14 s and d bosons between the U(5), O(6) and SU(3) limits: the lowest L = 0 level

In the interacting boson model of a nucleus, 14 bosons occupy one s and five d states. With n_d the number of d bosons, d̃_m = (−1)^m d_(−m) and T_k = [d† × d̃] coupled to rank k,
H = 50 n_d − Q·Q − T₄·T₄, Q = d†s + s†d̃ − 0.6 (√7/2) T₂,
in units of the quadrupole strength. Bound E, the lowest energy with angular momentum L = 0.

After allowing for any numerical error, bounds are rounded outwards (lower ones down, upper ones up), and gaps come from the printed numbers. In the pair matrices, diagonal elements are rounded down, and the others away from zero.

Q = 0.4 Q′ + 0.6 Q″ mixes generators of O(6) and SU(3), so Q·Q = 0.4 Q′·Q′ + 0.6 Q″·Q″ − 0.42 T₂·T₂. In the labels σ of O(6) and τ of O(5), Q′·Q′ = σ(σ + 4) − τ(τ + 3), while Q″·Q″ = C/2 − 3L(L + 1)/8 with the SU(3) Casimir C = λ² + μ² + λμ + 3λ + 3μ, and T₂·T₂ = [4n_d(n_d + 5) − 4τ(τ + 3) + L(L + 1)]/14. Also T₄·T₄ = 18n_d(n_d + 5)/35 − [3τ(τ + 3) + L(L + 1)]/14. So at L = 0, H = f − 0.4 σ(σ + 4) − 0.3 C, with f = (1681/35) n_d − (69/175) n_d² + (173/350) τ(τ + 3), and E is at least the sum of the parts' minima. This L allows τ = 0, 3, 6, 9, 12 with n_d = τ, τ + 2, …, and f is least at n_d = 0, τ = 0. With σ ≤ 14 and C ≤ 28·31 (at λ = 28, μ = 0), E ≥ 0 − 100.8 − 260.4 ≥ −361.20. The first two parts both conserve τ, and together are tridiagonal in n_d, since σ(σ + 4) = 14·18 − P†P with P = d̃·d̃ − s². At τ = 0 the diagonal is (−28, 50.48, 23136/175, 38006/175, 53444/175, 2778/7, 86024/175, 589.52) and the off-diagonal −0.4·(√1820, √3696, √4860, √4928, √3900, √2160, √476), with no eigenvalue below −31.71. Next, τ = 3 has none below 88.04, τ = 6 none below 218.86 and τ = 9 none below 359.33, nor does the remaining τ. So E ≥ −31.71 − 260.4 ≥ −292.11.

H is also a sum over 91 pairs, once one-body terms are shared among 13 partners. On the pair states (s², d²) of spin 0, (sd, d²) of spin 2 and d² of spin 4, the pair Hamiltonian, rounded so that its lowest eigenvalues can only fall, is [−0.7693, −4.4722; −4.4722, 2.3046], [1.1976, 2.245; 2.245, 6.406] and 6.776, with lowest eigenvalues ≥ −3.9613, 0.3635 and 6.776. So E ≥ 91·(−3.9613) ≥ −360.48. Fixing ⟨L·L⟩ = 0 gives −188.50. That optimum is no state, since its unrounded moments give ⟨|d†s − s†d̃|²⟩ ≈ −138 and ⟨T₃·T₃⟩ ≈ −13.

Squares of one-body operators can't be negative, so they can be subtracted from H first, as can any multiple of L·L, which vanishes in this sector. The best choice, rounded, is O₁†·O₁ + 0.856 L·L, with O₁ = −0.55 d†s + 1.11 s†d̃ + 0.39 (√7/2) T₂. The pair matrices become [−1.002, −1.7419; −1.7419, 11.0236], [−0.9636, 1.8365; 1.8365, 10.6354] and −1.2448, with lowest eigenvalues ≥ −1.2493, −1.2475 and −1.2448. So E ≥ 91·(−1.2493) ≥ −113.69. Unrounded, the bound is −113.64. Reoptimized, it falls to −144.33 without the squares of rank 2, while any other one kind can be left out to these digits.

The lowest L = 0 states of the three symmetry limits, and diagonalization (588 states), give upper bounds. The relaxations' moments are uncertified.
source | bound on E | ⟨n_d⟩ | ⟨n_d²⟩ | ⟨Q·Q⟩ | ⟨T₄·T₄⟩
U(5) vibrator | ≤ −69.99 | 0 | 0 | 70.00 | 0
O(6) γ-soft rotor | ≤ 2.00 | 6.07 | 40.73 | 264.79 | 36.55
SU(3) rotor | ≤ 55.21 | 8.99 | 84.12 | 331.50 | 62.68
diagonalization | ≤ −109.32 | 1.69 | 5.93 | 186.93 | 7.14
with squares (40 ms) | ≥ −113.64 | 2.05 | 7.46 | 206.94 | 9.06
pairs and L·L (20 ms) | ≥ −188.50 | 2.24 | 31.30 | 272.68 | 27.59
So −113.64 ≤ E ≤ −109.32, with the lower bound from the unrounded squares, which aren't printed. Relative to the quadrupole energy 186.93, the gaps are 135% for the separate Casimirs, 98% for the tridiagonal bound, 42% for pairs with ⟨L·L⟩ fixed and 2.3% with squares.

Two lower bounds and the upper bound, for even L up to 8:
L | tridiagonal | with squares | E ≤
0 | −292.11 | −113.64 | −109.32
2 | −251.57 | −108.49 | −92.24
4 | −207.06 | −96.40 | −68.01
6 | −158.65 | −77.28 | −37.24
8 | −106.40 | −51.06 | −0.60
E(2) − E(0) lies between 0.83 and 21.40, and the ratio [E(4) − E(0)]/[E(2) − E(0)] between 0.75 and 49.78.